Error bounds on the quadrupole moment Θ_zz of quartet TiCl

TiCl has a bond of 2.24 Å, with z pointing from Ti to Cl. Ĥ is the Coulomb Hamiltonian of 9 electrons (30 more are frozen) in 9 orbitals: 10σ² 4π⁴ 11σ¹ 1δ² of Hartree–Fock (ROHF) in def2-TZVP, and the 3 virtual combinations closest to the MINAO space. Its rounded integrals define a finite-basis problem, not the continuum one. Energies are in mEh, with totals counted from E(ROHF) = −1307.973 Eh. The spin-averaged Fock levels are 10σ −471 (92% on Cl), 4π −433 (97% on Cl), 11σ −105 (97% on Ti), 1δ −57 (100% on Ti), 5π 188 (97% on Ti) and 12σ 199 (91% on Ti). Percentages are uncertified weights of orbitals on atoms and, below, of vectors in excitations i → a of the ROHF determinant (only the largest are listed).

ψ is the lowest of 1472 ⁴A₂ states (in C₂v), and A is the quadrupole moment Θ_zz, ½Σq(3z² − r²) over all charges q, about the centre of nuclear charge (in ea₀²). Operators are projected on these states. Enclose ⟨A⟩ in ψ from the means E, a and standard deviations σ, Δ of Ĥ, A in trial states φ: configuration interaction with at most a given number of unpaired electrons, the seniority. A sharp floor under the second level may be used. Bounds are rounded outwards. Widths are taken from the printed bounds; other table entries, intermediate steps and diagnostics use unrounded values.

As an exception, ratios quoted in the text come from the printed numbers. Bounds on sin θ and the margin after ± are rounded up, and the worst-case cos θ down.

The one-electron matrix of A has the rounded eigenvalues −11.28, −7.14, −5.02 (×2), −3.36 (×2), −3.09, −2.54 (×2), and the nuclei and frozen electrons add 43.13. Filling the unrounded ones from either end with 6 up spins and 3 down spins gives A₋ = −15.6 ≤ A ≤ A₊ = 15.1. Shell by shell, ROHF gives 43.131 (nuclei and frozen electrons) − 2×7.223 (10σ) − 4×4.201 (4π) − 8.053 (11σ) − 2×2.535 (1δ) ≈ −1.24. The determinant's Δ² = 3.89² (11σ → 12σ) + 4×0.828² (4π → 5π) + 2×0.863² (10σ → 12σ) + … ≈ 4.41², and its σ² = 68.1² is 41% 10σ 4π → 5π 12σ, 20% 4π² → 5π² and 16% 10σ² → 12σ². The second ⁴A₂ level (99% 1δ → 12σ), rounded down, is β = 15. A verified Cholesky factorization of Ĥ − β plus a rank-one term proves that only ψ lies below it (this step needs the whole matrix, and is not timed below).

Write ψ = φ cos θ + χ sin θ, with χ ⊥ φ. Any admixture of levels above β adds to the spread of φ's energy, so (Temple, Eckart) tan θ ≤ σ/(β − E), which for seniority 7 is 11.47/(15 + 16.8): at worst, sin θ = 0.339 and cos θ = 0.9407. If B ⪰ 0 has mean b in φ, Cauchy–Schwarz gives ⟨B⟩ ≥ ⟨ψ|B|φ⟩²/b ≥ (b cos θ − Δ sin θ)²/b for a positive bracket (Weinhold). Here a = −2.08 and Δ = 4.543. For B = A + 15.6 the bracket is 13.52×0.9407 − 4.543×0.339 = 11.18, so ⟨A⟩ ≥ −15.6 + 11.18²/13.52 ≈ −6.4. For B = 15.1 − A the bracket is 17.18×0.9407 − 4.543×0.339 = 14.62, so ⟨A⟩ ≤ 15.1 − 14.62²/17.18 ≈ 2.7. Without Δ, the bound a ± (A₊ − A₋) sin θ = −2.08 ± 10.5 is 2.3 times as wide.

The same steps for each trial state, with the milliseconds taken to find it, give:
φ | dimension | ms | E | σ | a | Δ | sin θ ≤ | lower | upper
ROHF | 1 | <0.1 | 0.0 | 68.1 | −1.24 | 4.41 | 0.977 | A₋ | A₊
seniority 3 | 480 | 10 | −14.5 | 47.4 | −2.26 | 4.60 | 0.850 | −14.9 | 13.6
seniority 5 | 1200 | 130 | −15.3 | 43.1 | −2.19 | 4.57 | 0.818 | −14.5 | 12.9
seniority 7 | 1424 | 220 | −16.8 | 11.5 | −2.08 | 4.54 | 0.339 | −6.4 | 2.7

Every interval contains the ROHF value, −1.24, so the direction of the correlation shift is not decided. The sign of ⟨A⟩ is left open. The width at seniority 7 is 11 times 0.831, the distance from ROHF's −1.243 to the uncertified true −2.074.

Diagonalization (uncertified) gives E₀ = −16.90 and ⟨A⟩ = −2.074, and locates the slack. For some of the trial states, the table compares the bound on sin θ that an exact E₀ would allow with the true value, and then shows what the error χ is made of and how much it changes ⟨A⟩:
φ | E − E₀ | Eckart's √((E − E₀)/(β − E₀)) | true sin θ | χ | cosine of χ and (A − a)φ | linear term, sin 2θ ⟨χ, Aφ⟩ | ⟨A⟩ − a
seniority 7 | 0.052 | 0.041 | 0.0048 | 89% triples | 0.039 | 0.0017 | 0.0017

At seniority 7, the bound on sin θ is 71 times the truth: it allows for an error only 31.9 above E₀, while the root-mean-square excitation is 2370. For seniority 7, (A − a)φ is 66% singles and χ mainly triples, and taking the two as parallel overstates the linear term 26-fold.

With seniority 7's sin θ ≤ 0.339, other observables are bounded too:
observable | range | ROHF | a | Δ | lower | upper
occupation of 5π, the number of electrons in that shell | [0, 4] | 0 | 0.54 | 0.885 | 0.07 | 1.48
electron repulsion, Σ1/r_ij over pairs of the 9 active electrons (in Eh) | [10.49, 18.85] | 11.76 | 11.75 | 0.258 | 11.44 | 12.74

Varying Ti–Cl, with new orbitals, seniority 7 gives:
Ti–Cl | β − E | σ | sin θ ≤ | range | a | Δ | lower | upper
2.00 Å | 50 | 19.3 | 0.357 | [−14.9, 13.7] | −0.4 | 4.06 | −4.8 | 4.0
2.24 Å | 32 | 11.5 | 0.339 | [−15.6, 15.1] | −2.1 | 4.54 | −6.4 | 2.7
2.50 Å | 20 | 6.23 | 0.304 | [−15.7, 17] | −3.3 | 4.77 | −7.1 | 1.3
2.70 Å | 13 | 3.86 | 0.287 | [−15.6, 18.7] | −4.0 | 4.85 | −7.5 | 0.5